The lowest energy per electron in the attractive Hubbard model on the chain

Spin-½ electrons move on an infinite one-dimensional lattice. The bonds are j–(j+1). Each site has two bonds.

  H = −Σ_bonds t T_ij + Σ_sites U d_i,

with T_ij = Σ_σ (c†_iσ c_jσ + h.c.), n_i = n_i↑ + n_i↓ and d_i = n_i↑ n_i↓. Here t = 1 and U = −3. What is the least x = x_c for which H + xN ≥ 0 at every electron number N? Then −x_c is the infimum of the energy per electron.

Bounds are rounded outwards (lower ones down, upper ones up), and Lanczos's values of Δ up; a tiny safety margin can shift even round values. Percentages come from the printed bounds.

A lower bound on x_c. A pair of energy Δ shows that x_c ≥ −Δ/2. The one-electron band is ε = −2 cos k. Apply c†_i↑ c†_i↓, summed over the cells R with phase exp(ikR) at k = 0, to the empty lattice. Lanczos's recursion from this state has the diagonal elements −3, 0, 0, 0, 0 and squared couplings 8, 4, 4, 4. Two vectors give Δ = −1.5 − √(2.25 + 8) ≤ −4.7015, and further ones −4.9380, −4.9854 and −4.9964.
A larger basis has every configuration, up to translation, that H reaches in a few steps from a pair within one site. With 25 of them, the lowest Δ is about −5.000 at k = 0, −4.892 at π/6, −4.583 at π/3, −4.123 at π/2, −3.606 at 2π/3, −3.174 at 5π/6 and −3.000 at π. At k = 0 the proved bounds are:
steps | configurations | x_c is at least
1 | 3 | 2.3507
2 | 5 | 2.4690
3 | 7 | 2.4927
4 | 9 | 2.4982
6 | 13 | 2.4998
9 | 19 | 2.4999
Going on to 25 configurations adds nothing at this precision.
One electron at k = 0 has energy at most −2.0000, so x_c ≥ 2, which is no better.

An upper bound. Spread the terms of one cell of H + xN over equivalent places in a cluster operator h. The whole is then a positive sum of symmetric copies of h, so if the empty state is lowest in each, it is an exact ground state. The table has the least x for which this was proved, with each type of term's total shared equally and with the shares optimized.
row | sites | bonds | equal weights | optimized | excess over 2.4999 | seconds
(a) | 0 1 | 1 | 2.887 | 2.887 | 15% | <0.1
(b) | 0 1 2 | 2 | 2.866 | 2.687 | 7.5% | <0.1
(c) | 0 1 2 3 | 3 | 2.820 | 2.596 | 3.8% | <0.1
(d) | 0 1 2 3 4 | 4 | 2.778 | 2.551 | 2.0% | 0.1
(e) | 0 1 2 3 4 5 | 5 | 2.742 | 2.527 | 1.1% | 0.3
(f) | 0 1 2 3 4 5 6 | 6 | 2.713 | 2.515 | 0.60% | 0.9

Row (a), with sites numbered from 1 as listed, has bonds 12. At x = 2.89, take
  h = −T_12 − 3(d_1 + d_2)/2 + 2.89(n_1 + n_2)/2.
With 1, 2, … electrons the lowest levels are all positive: about 0.45, 0.004, 1.84, 2.78. So x_c ≤ 2.89. The table's 2.887 has a separate certificate, not shown, with less rounded coefficients.

Row (b) has bonds 12 23. At x = 2.69, take
  h = −(T_12 + T_23)/2 − 0.814(d_1 + d_3)/2 − 2.186 d_2 + 1.003(n_1 + n_3)/2 + 1.687 n_2.
The levels are all positive: about 0.17, 0.003, 0.39, 0.54, 1.82, 2.38. So x_c ≤ 2.69. The table's 2.687 has a separate certificate.

Row (d) has bonds 12 23 34 45. At x = 2.56, take
  h = −0.278(T_12 + T_45)/2 − 0.722(T_23 + T_34)/2 − 0.045(d_1 + d_5)/2 − 1.641(d_2 + d_4)/2 − 1.314 d_3 + 0.174(n_1 + n_5)/2 + 1.349(n_2 + n_4)/2 + 1.037 n_3.
The levels are all positive: about 0.04, 0.004, 0.05, 0.07, 0.21, 0.30, 0.71, 0.88, 1.78, 2.12. So x_c ≤ 2.56. The table's 2.551 has a separate certificate.

Row (e) has bonds 12 23 34 45 56. At x = 2.53, take
  h = −0.17(T_12 + T_56)/2 − 0.499(T_23 + T_45)/2 − 0.331 T_34 + 0.01(d_1 + d_6)/2 − 0.997(d_2 + d_5)/2 − 2.013(d_3 + d_4)/2 + 0.085(n_1 + n_6)/2 + 0.844(n_2 + n_5)/2 + 1.601(n_3 + n_4)/2.
The levels are all positive: about 0.02, 0.001, 0.02, 0.03, 0.09, 0.14, 0.33, 0.42, 0.83, 1.00, 1.76, 2.06. So x_c ≤ 2.53. The table's 2.527 has a separate certificate.

Row (f) is best, and equal weights reach only 2.713. Result: 2.4999 ≤ x_c ≤ 2.515. So no larger complex can lie more than 0.0151 per electron below the best of the trial states. The upper bound comes from row (f), by a separate certificate that is not shown.